Raising a lower bound with many small moment matrices: 5 electrons in 5 orbitals of the pentadienyl radical

The pentadienyl radical (C₅H₇, SMILES C=C[CH]C=C, with its heavy atoms numbered from the left). Bond lengths in Å: C4–C5 1.35; C4–H10 1.08. We keep 5 electrons in 5 localized ROHF/6-31G orbitals of the doublet, and freeze the other 32. Filled in the mean field: 1 = σ(C4–H10), 2 = π(C4–C5). Half filled: 3 = p(C1) − p(C3) + p(C5). Empty: 4 = π*(C4–C5), 5 = σ*(C4–H10).

Let a_p and b_p remove an up and a down electron from orbital p, and E_pq = a_p†a_q + b_p†b_q. Then H = Σ h_pq E_pq + ½ Σ (pq|rs) (E_pq E_rs − δ_qr E_ps) is defined by these rounded integrals, with h_pq = h_qp and (pq|rs) = (qp|rs) = (rs|pq). Any others are set to zero. That can drop small repulsion integrals, apart from their mean field, which we add to h. With that and the rounding, this H is only a model of the active space. Energies are in millihartree.
h11 = −2326, h22 = −1792, h33 = −1244, h44 = −1487, h55 = −1422, h15 = −173, h23 = −4, h24 = −272, h34 = 65
(11|11) = 690, (11|22) = 369, (11|33) = 236, (11|44) = 402, (11|55) = 646, (22|22) = 414, (22|33) = 282, (22|44) = 428, (22|55) = 369, (33|33) = 343, (33|44) = 296, (33|55) = 236, (44|44) = 465, (44|55) = 405, (55|55) = 653
(12|12) = 18, (14|14) = 26, (15|15) = 160, (23|23) = 60, (24|24) = 109, (25|25) = 12, (34|34) = 62, (45|45) = 20
(11|15) = 4, (11|23) = 3, (11|24) = 118, (11|34) = −9, (22|15) = 75, (22|23) = 36, (22|24) = 38, (22|34) = −39, (33|15) = 32, (33|23) = −39, (33|24) = −11, (33|34) = 41, (44|15) = 92, (44|23) = 33, (44|24) = 48, (44|34) = −38, (55|15) = −4, (55|23) = 4, (55|24) = 117, (55|34) = −9
(12|14) = 21, (12|25) = 13, (12|45) = 16, (14|25) = 15, (14|45) = 20, (15|24) = 40, (15|34) = −3, (23|24) = −30, (23|34) = −57, (24|34) = 26, (25|45) = 15

E₀ is the lowest energy of this finite-basis H for 5 electrons with total spin 1/2. ⟨H⟩ is linear in the moments γ_pq = ⟨E_pq⟩ and Γ(pq|rs) = ⟨E_pq E_rs⟩ − δ_qr γ_ps, the spin-free one- and two-electron reduced density matrices (RDMs). As H is real, we can take the state to be real, with γ_pq = γ_qp and Γ(pq|rs) = Γ(rs|pq) = Γ(qp|sr). Minimizing ⟨H⟩ over all values of the moments that meet a chosen set of necessary conditions is a semidefinite program, and gives a lower bound (the variational 2-RDM method, or bootstrap).

Our operators are the excitations E_pq, the triplet excitations M_pq = √6 b_p†a_q, the singlet pairs S_pq = b_q a_p + b_p a_q, the triplet pairs T_pq = √6 a_q a_p, the hole pairs S† and T†, and c_p = √2 a_p and c†. The square roots only clear fractions. Averaging a state over all directions of its spin leaves γ and Γ unchanged, so we always do so, for trial states too. Then γ and Γ determine the averages of our operators' products. Normal ordering gives
⟨M_pq†M_rs⟩ = 3δ_pr γ_qs − Γ(qp|rs) − 2Γ(qs|rp)
⟨S_pq†S_rs⟩ = Γ(pr|qs) + Γ(ps|qr)
⟨T_pq†T_rs⟩ = Γ(pr|qs) − Γ(ps|qr)

The N-representability conditions that we impose are:
- Sum rules, two for the number of electrons and one for the total spin: Σ γ_pp = 5, Σ_r Γ(pq|rr) = 4γ_pq and Σ Γ(pq|qp) = −4.
- Box bounds: 0 ≤ γ_pp ≤ 2, 0 ≤ Γ(pp|qq) ≤ 4, and any other γ is within ±1 and Γ within ±2.
- ⟨A†A⟩ ≥ 0 for each single operator A above.
- The square O†O has ⟨O†O⟩ ≥ 0 for every real combination O of the operators in a chosen basis, so that their moment matrix ⟨A†B⟩ is positive semidefinite. It has a block for each type of operator, and the constant 1 counts as type E. Complete blocks give the P (S, T), Q (S†, T†) and G (E, M) conditions.

This H is small enough to diagonalize, so we do that first. To make a trial state, we take the main kets of the exact lowest state, and optimize and round their amplitudes. This trial state, which we don't normalize, gives an upper bound. In its kets, pq creates the singlet pair a_p†b_q† + a_q†b_p†, pp creates a_p†b_p†, and a lone p creates a_p†.
ψ = 100|11 22 3⟩ − 16|11 34 2⟩ − 15|11 44 3⟩ − 9|22 55 3⟩ − 7|11 24 3⟩ + 5|11 33 2⟩ − 4|11 33 4⟩ − 3|11 22 4⟩ + 3|11 44 2⟩ + 2|12 45 3⟩ − |22 44 3⟩ + |34 55 2⟩ + |44 55 3⟩
Its energy is U ≈ −6008.303, and its correlation energy, counted from its first ket, is 48. The orbitals hold 1.98, 1.91, 1.00, 0.08 and 0.02 electrons, each rounded separately. By the gap we mean U minus the lower bound, and by a gain or loss a rise or fall of the lower bound. We also solve with complete blocks beforehand, and use that bound and E₀ to judge our progress and decide when to stop.

We start with these operators in the basis:
Complete blocks: E, S†, T†
The bound is then −6022.37.

Small matrices are cheaper than large ones, so instead of enlarging that basis we now choose small sets of operators of one type, and require each set's own moment matrix to be positive semidefinite. Sets may overlap. A step can start a new set, extend one, or merge two, and its cost is the number of new entries below the diagonal. At each step we look for moves that would rule out the current minimizer, and shortlist them by cheap estimates that use ψ. We try each candidate by solving again, and keep the one that gains most for its cost. Those that we show or work through are picked afterwards: the best of each sort of move, and a random sample of the others. Choices are made before rounding, and ties or very near ties are broken arbitrarily. Gains, losses and computed bounds follow from the rounded gaps, so a very small gain or loss shows as zero. Moments, matrix entries, weights and other diagnostics are each rounded from unrounded values, so they can disagree in the last digits, or show as zero when small. Numbers are computed in floating point unless they are called proved. Proved bounds are rounded outwards, and the windows between them come from the printed numbers, as do percentages. By the minimizer we mean the optimal moments, taken near their analytic centre if they aren't unique.

Steps 1 and 2, showing only what we keep:
step | gap | choice | cost | gain
1 | 14.07 | start {S22, S44} | 1 | 1.37
2 | 12.70 | start {S11, S55} | 1 | 0.65

The dual solution is a certificate: it writes ⟨H⟩ as the bound plus nonnegative terms, such as weighted squares. A term's slack is its value in ψ, so the slacks add up to the gap and show where the bound, or ψ, falls short. In a tight certificate, an operator's square can therefore have a large weight only if the operator nearly annihilates ψ. A certificate's split into squares isn't unique, so squares that we quote in different places can come from different splits.

Step 3. The gap is 12.05. We try 18 candidates, and show 7.
Slack in each block or other part of the certificate, leaving out any that rounds to zero: single operators 0.4, E 6.9, S 0.4, S† 3.2, T† 1.2.
Terms with most slack, taking at most one from each block: the square of E15 + 0.89 E34 − 0.83 E23 + 0.78 E24 + … with weight 93 has 1.8; the square of T15† + 0.46 T24† − 0.17 T23† + … with weight 75 has 1.2.
The minimizer has Γ(15|15) = −0.2276 (−0.17 in ψ; coefficient 160 in ⟨H⟩, counting every term with this moment), Γ(11|11) = 1.97, Γ(14|14) = −0.055, Γ(44|44) = 0.064, Γ(45|45) = −0.0041 and Γ(55|55) = 0.0263. For O = S55 + 0.2 S44 + 0.12 S11,
⟨O†O⟩ = 2Γ(55|55) + 0.08Γ(44|44) + 0.0288Γ(11|11) + 0.8Γ(45|45) + 0.48Γ(15|15) + 0.096Γ(14|14) = 0.0526 + 0.0051 + 0.0567 − 0.0033 − 0.1092 − 0.0053 = −0.0034, against 0.0075 in ψ.
candidate | a violated O | ⟨O†O⟩ | in ψ | cost | gain
merge {S22, S44} and {S11, S55} | S44 + S55 + 0.2 S22 + 0.1 S11 | −0.051 | 0.014 | 4 | 0.24
add S11 to {S22, S44} | S44 + 0.18 S22 + 0.03 S11 | −0.0027 | 0.0087 | 2 | 0.06
add S23 to {S22, S44} | S44 + 0.2 S22 + 0.08 S23 | −0.0047 | 0.010 | 2 | 0.10
add S33 to {S22, S44} | S44 + 0.9 S33 + 0.2 S22 | −0.13 | 0.037 | 2 | 0.32
start {M11, M44} | M11 − 0.3 M44 | −0.0022 | 0.015 | 1 | 0.02
start {M24, M33, M42} | M24 − 0.2 M42 + 0.1 M33 | −0.039 | 0.046 | 3 | 0.97
start {S14, S25} | S25 − 0.2 S14 | −0.0030 | 0.023 | 1 | 0.05
We start {M24, M33, M42}.

Step 4. The gap is 11.08. We try 18 candidates, and show 6.
candidate | a violated O | ⟨O†O⟩ | in ψ | cost | gain
merge {S22, S44} and {S11, S55} | S44 + S55 + 0.2 S22 + 0.1 S11 | −0.059 | 0.014 | 4 | 0.16
add M15 to {M24, M33, M42} | M24 + 0.7 M15 − 0.2 M42 + 0.1 M33 | −0.068 | 0.074 | 3 | 0.79
start {M12, M21, M54} | M12 + 0.2 M21 + 0.2 M54 | −0.014 | 0.063 | 3 | 0.09
start {M12, M54} | M12 + 0.2 M54 | −0.0049 | 0.056 | 1 | 0.02
start {M15, M42, M51} | M15 − 0.1 M51 − 0.07 M42 | −0.022 | 0.016 | 3 | 0.85
start {S12, S14, S45} | S45 + 0.3 S14 + 0.1 S12 | −0.022 | 0.015 | 3 | 0.27
We start {M15, M42, M51}.

Step 5. The gap is 10.23. We try 18 candidates, and show 6.
The off-diagonal moments that lower the minimizer's energy most, relative to ψ, are Γ(15|15) = −0.204 (−0.175 in ψ; coefficient 160 in ⟨H⟩), Γ(24|24) = −0.32 (−0.28 in ψ; coefficient 109 in ⟨H⟩) and Γ(15|24) = −0.09 (−0.04 in ψ; coefficient 80 in ⟨H⟩).
candidate | a violated O | ⟨O†O⟩ | in ψ | cost | gain
merge {M24, M33, M42} and {M15, M42, M51} | M15 + 0.7 M24 − 0.2 M42 − 0.13 M51 | −0.063 | 0.081 | 4 | 1.07
merge {S22, S44} and {S11, S55} | S44 + S55 + 0.2 S22 + 0.1 S11 | −0.10 | 0.014 | 4 | 0.28
add M24 to {M15, M42, M51} | M15 + 0.7 M24 − 0.2 M42 − 0.13 M51 | −0.063 | 0.081 | 3 | 0.85
add M44 to {M15, M42, M51} | M15 − 0.5 M44 − 0.1 M51 | −0.0095 | 0.032 | 3 | 0.08
add S33 to {S22, S44} | S33 + 0.7 S44 | −0.11 | 0.066 | 2 | 0.30
start {S33, S44} | S33 + 0.7 S44 | −0.11 | 0.066 | 1 | 0.13
We add M24 to {M15, M42, M51}.

Step 6. The gap is 9.38. We try 19 candidates, and show 4.
The minimizer has Γ(45|45) = −0.010 (0.002 in ψ; coefficient 20 in ⟨H⟩), Γ(15|15) = −0.200 (−0.175 in ψ; coefficient 160 in ⟨H⟩), Γ(14|14) = −0.07 (−0.02 in ψ; coefficient 26 in ⟨H⟩), Γ(11|11) = 1.98, Γ(44|44) = 0.055 and Γ(55|55) = 0.0202. For O = S55 + 0.3 S44 + 0.1 S11,
⟨O†O⟩ = 2Γ(55|55) + 0.18Γ(44|44) + 0.02Γ(11|11) + 1.2Γ(45|45) + 0.4Γ(15|15) + 0.12Γ(14|14) = 0.0404 + 0.0099 + 0.0396 − 0.0120 − 0.0800 − 0.0084 = −0.0105, against 0.0087 in ψ.
candidate | a violated O | ⟨O†O⟩ | in ψ | cost | gain
merge {S22, S44} and {S11, S55} | S44 + S55 + 0.2 S22 + 0.1 S11 | −0.14 | 0.014 | 4 | 0.65
add M22 to {M24, M33, M42} | M24 + 0.4 M22 − 0.16 M42 + 0.14 M33 | −0.0066 | 0.030 | 3 | 0.13
add S33 to {S22, S44} | S33 + 0.7 S44 | −0.094 | 0.066 | 2 | 0.27
start {S33, S44} | S33 + 0.7 S44 | −0.094 | 0.066 | 1 | 0.13
We merge {S22, S44} and {S11, S55}.

Step 7. The gap is 8.73. We try 18 candidates, and show 8.
Slack by part: single operators 0.2, E 5.8, M 1.2, S 0.1, S† 0.7, T† 0.7.
The minimizer has Γ(12|54) = −0.005 (−0.001 in ψ; coefficient 32 in ⟨H⟩) and Γ(15|51) = 0.0004 (−0.0007 in ψ; coefficient 160 in ⟨H⟩). For A = T15 and B = T24,
⟨A†A⟩ = Γ(11|55) − Γ(15|51) = 0
⟨A†B⟩ = Γ(12|54) − Γ(14|52) = −0.0081, ⟨B†B⟩ = Γ(22|44) − Γ(24|42) = 0.035
So O = A + 0.2B has ⟨O†O⟩ = −0.0018, against 0.0050 in ψ.
candidate | a violated O | ⟨O†O⟩ | in ψ | cost | gain
merge {M24, M33, M42} and {M15, M24, M42, M51} | M24 + 0.8 M15 − 0.2 M42 + 0.14 M33 − 0.1 M51 | −0.017 | 0.032 | 2 | 0.23
add M22 to {M24, M33, M42} | M24 + 0.2 M22 − 0.16 M42 + 0.14 M33 | −0.0036 | 0.020 | 3 | 0.07
add M32 to {M24, M33, M42} | M24 − 0.16 M42 + 0.14 M33 + 0.07 M32 | −0.012 | 0.018 | 3 | 0.30
add M43 to {M24, M33, M42} | M24 − 0.16 M42 + 0.14 M33 − 0.04 M43 | −0.0054 | 0.018 | 3 | 0.14
add S33 to {S11, S22, S44, S55} | S33 + S44 + 0.2 S22 | −0.16 | 0.042 | 4 | 0.20
start {M11, M44} | M11 − 0.2 M44 | −0.0026 | 0.0092 | 1 | 0.03
start {T15, T24} | T15 + 0.2 T24 | −0.0018 | 0.0050 | 1 | 0.12
start {T15, T24, T34} | T15 + 0.7 T24 + 0.4 T34 | −0.0085 | 0.033 | 3 | 0.19
We merge {M24, M33, M42} and {M15, M24, M42, M51}.

Step 8. The gap is 8.50. We try 18 candidates, and show 8.
Terms with most slack: the square of E23 − 0.99 E34 + 0.58 E22 − 1.9 + … with weight 90 has 1.6; the square of M24 + 0.56 M15 − 0.17 M42 + 0.13 M33 + … with weight 37 has 0.8.
The minimizer has Γ(12|54) = −0.005 (−0.001 in ψ; coefficient 32 in ⟨H⟩) and Γ(15|51) = 0.0008 (−0.0007 in ψ; coefficient 160 in ⟨H⟩). For A = T15 and B = T24,
⟨A†A⟩ = Γ(11|55) − Γ(15|51) = 0
⟨A†B⟩ = Γ(12|54) − Γ(14|52) = −0.0075, ⟨B†B⟩ = Γ(22|44) − Γ(24|42) = 0.035
So O = A + 0.2B has ⟨O†O⟩ = −0.0016, against 0.0050 in ψ.
candidate | a violated O | ⟨O†O⟩ | in ψ | cost | gain
add M22 to {M15, M24, M33, M42, M51} | M15 − 0.3 M22 − 0.2 M24 − 0.1 M51 − 0.05 M33 | −0.0064 | 0.012 | 5 | 0.10
add M32 to {M15, M24, M33, M42, M51} | M24 − 0.16 M42 + 0.13 M33 + 0.07 M32 | −0.010 | 0.019 | 5 | 0.32
add S33 to {S11, S22, S44, S55} | S33 + 0.7 S44 | −0.077 | 0.066 | 4 | 0.25
start {S11, S24, S55} | S55 + 0.9 S24 + 0.1 S11 | −0.020 | 0.0032 | 3 | 0.05
start {S33, S44} | S33 + 0.7 S44 | −0.077 | 0.066 | 1 | 0.08
start {T15, T23, T24} | T15 + 0.2 T24 + 0.01 T23 | −0.0019 | 0.0048 | 3 | 0.13
start {T15, T24} | T15 + 0.2 T24 | −0.0016 | 0.0050 | 1 | 0.12
start {T15, T24, T34} | T15 + 0.7 T24 + 0.4 T34 | −0.0073 | 0.033 | 3 | 0.18
We start {T15, T24}.

Step 9. The gap is 8.38. We try 18 candidates, and show 6.
candidate | a violated O | ⟨O†O⟩ | in ψ | cost | gain
add M32 to {M15, M24, M33, M42, M51} | M24 − 0.16 M42 + 0.13 M33 + 0.07 M32 | −0.010 | 0.019 | 5 | 0.32
add S33 to {S11, S22, S44, S55} | S33 + 0.7 S44 | −0.089 | 0.066 | 4 | 0.26
start {M11, M44} | M11 − 0.2 M44 | −0.0026 | 0.0092 | 1 | 0.02
start {S14, S45} | S45 + 0.2 S14 | −0.0031 | 0.0063 | 1 | 0.00
start {S22, S33, S44} | S33 + S44 + 0.2 S22 | −0.19 | 0.042 | 3 | 0.25
start {S33, S44} | S33 + 0.7 S44 | −0.089 | 0.066 | 1 | 0.10
We start {S33, S44}.

Step 10. The gap is 8.28. We try 19 candidates, and show 4.
The minimizer has Γ(22|44) = 0.016 (0.041 in ψ). For A = S24 and B = S23,
⟨A†A⟩ = Γ(22|44) + Γ(24|42) = 0
⟨A†B⟩ = Γ(22|34) + Γ(23|42) = −0.046, ⟨B†B⟩ = Γ(22|33) + Γ(23|32) = 0.98
So O = A + 0.05B has ⟨O†O⟩ = −0.0022, against 0.0020 in ψ.
candidate | a violated O | ⟨O†O⟩ | in ψ | cost | gain
merge {S11, S22, S44, S55} and {S33, S44} | S33 + S44 + 0.2 S22 | −0.061 | 0.042 | 3 | 0.16
add S34 to {S33, S44} | S33 + 0.5 S34 + 0.5 S44 | −0.037 | 0.016 | 2 | 0.24
add T34 to {T15, T24} | T24 + 0.6 T34 | −0.0039 | 0.066 | 2 | 0.12
start {S23, S24} | S24 + 0.05 S23 | −0.0022 | 0.0020 | 1 | 0.05
We add S34 to {S33, S44}.

Step 11. The gap is 8.04. We try 19 candidates, and show 6.
The minimizer has Γ(22|44) = 0.016 (0.041 in ψ). For A = S24 and B = S23,
⟨A†A⟩ = Γ(22|44) + Γ(24|42) = 0
⟨A†B⟩ = Γ(22|34) + Γ(23|42) = −0.048, ⟨B†B⟩ = Γ(22|33) + Γ(23|32) = 0.98
So O = A + 0.05B has ⟨O†O⟩ = −0.0024, against 0.0020 in ψ.
candidate | a violated O | ⟨O†O⟩ | in ψ | cost | gain
merge {S11, S22, S44, S55} and {S33, S34, S44} | S33 + 0.8 S44 + 0.6 S34 + 0.1 S22 | −0.016 | 0.0010 | 6 | 0.10
add M22 to {M15, M24, M33, M42, M51} | M15 − 0.3 M22 − 0.2 M24 − 0.1 M51 − 0.06 M33 | −0.0089 | 0.013 | 5 | 0.22
add M32 to {M15, M24, M33, M42, M51} | M24 − 0.16 M42 + 0.15 M33 + 0.07 M32 | −0.010 | 0.018 | 5 | 0.41
add M43 to {M15, M24, M33, M42, M51} | M24 − 0.2 M15 + 0.15 M33 − 0.15 M42 − 0.05 M43 | −0.0077 | 0.015 | 5 | 0.21
start {S15, S24} | S24 + 0.5 S15 | −0.00079 | 0.0029 | 1 | 0.01
start {S23, S24} | S24 + 0.05 S23 | −0.0024 | 0.0020 | 1 | 0.10
We start {S23, S24}.

Step 12. The gap is 7.94. We try 18 candidates, and show 7.
The minimizer has Γ(15|15) = −0.195 (−0.175 in ψ; coefficient 160 in ⟨H⟩) and Γ(14|45) = −0.009 (−0.001 in ψ; coefficient 40 in ⟨H⟩). For A = M15, B = M44 and C = M51,
⟨A†A⟩ = 3γ55 − 2Γ(11|55) − Γ(15|51) = 0.0624
⟨A†B⟩ = −2Γ(14|45) − Γ(15|44) = 0.0224, ⟨B†B⟩ = 3γ44 − 3Γ(44|44) = 0.044
⟨A†C⟩ = −3Γ(15|15) = 0.586, ⟨B†C⟩ = −2Γ(14|45) − Γ(15|44) = 0.022, ⟨C†C⟩ = 3γ11 − 2Γ(11|55) − Γ(15|51) = 5.93
So O = A − 0.4B − 0.1C has ⟨O†O⟩ = −0.0046, against 0.022 in ψ.
candidate | a violated O | ⟨O†O⟩ | in ψ | cost | gain
merge {S11, S22, S44, S55} and {S23, S24} | S24 + S55 + 0.1 S11 + 0.03 S23 | −0.021 | 0.0026 | 8 | 0.12
merge {S11, S22, S44, S55} and {S33, S34, S44} | S33 + 0.8 S44 + 0.5 S34 + 0.1 S22 | −0.015 | 0.0015 | 6 | 0.11
add M32 to {M15, M24, M33, M42, M51} | M24 − 0.16 M42 + 0.14 M33 + 0.1 M32 | −0.010 | 0.025 | 5 | 0.49
add S24 to {S11, S22, S44, S55} | S24 + S55 + 0.1 S11 | −0.020 | 0.0038 | 4 | 0.03
start {M11, M44} | M11 − 0.2 M44 | −0.0023 | 0.0092 | 1 | 0.01
start {M11, M55} | M11 + 0.4 M55 | −0.0011 | 0.0052 | 1 | 0.01
start {M15, M44, M51} | M15 − 0.4 M44 − 0.1 M51 | −0.0046 | 0.022 | 3 | 0.01
We add M32 to {M15, M24, M33, M42, M51}.

Steps 13 and 14, showing only what we keep:
step | gap | choice | cost | gain
13 | 7.45 | add M43 to {M15, M24, M32, M33, M42, M51} | 6 | 0.37
14 | 7.08 | add S44 to {S23, S24} | 2 | 0.09

We stop here, because the gap meets our target of 7.03. We did try 21 more candidates, which would have gained up to 0.15, but we leave them out. We end with 5 sets and 34 entries, for which the bound is −6015.29 and the gap is 6.99:
set | loss if removed
M15, M24, M32, M33, M42, M43, M51 | 4.50
S11, S22, S44, S55 | 0.74
S33, S34, S44 | 0.79
S23, S24, S44 | 0.35
T15, T24 | 0.27
Merging all the sets of each type would take 50 entries and leave a gap of 6.73.

Completing every block, which gives all of P, Q and G, would leave a gap of 6.01. Adding the T1 and T2 conditions as well, ⟨O†O + OO†⟩ ≥ 0 for every cubic O, would leave 1.046.

The sum-of-squares certificate for the conditions that we chose, rounded to rational numbers and verified in exact arithmetic, proves E₀ ≥ −6015.30. These are some of its main squares:
weight | operator | slack
434 | E15 + 0.12 E44 + 0.11 E24 + 0.1 E51 + … | 0.9
184 | E55 + 0.99 E11 + 0.57 E24 − 2.69 + … | 0.2
75 | E34 − 0.94 E23 + 0.57 E24 + 1.1 + … | 1.0
69 | S11† + 0.13 S22† + 0.1 S55† + 0.07 S24† + … | 0.3
66 | M24 − 0.16 M42 + 0.15 M33 + 0.14 M15 + … | 0.7
57 | M15 − 0.1 M51 − 0.03 M42 + … | 0.1
To see why E15 and E51 go together, note that E15|22 55 3⟩ = E51|11 22 3⟩. These kets have amplitudes −9 and 100 in ψ, so they cancel in E15 + 0.09 E51. Its square averages to 0.0010 in ψ, against 0.016 for E15 alone.
The sum E11 + E55 counts the electrons in σ(C4–H10) and σ*(C4–H10) together, and that number fluctuates much less than its parts: its variance is 0.00037 in ψ, against 0.032 for E55 alone.
Since E23 puts an electron into the nearly full π(C4–C5), it nearly annihilates ψ, and its square averages to only 0.076 there.

With the trial state, we have proved −6015.30 ≤ E₀ ≤ −6008.30, a window of 7.00, or 15% of ψ's correlation energy. Our earlier diagonalization gave E₀ ≈ −6009.15, so the lower bound is off by 6.15 and the upper by 0.85.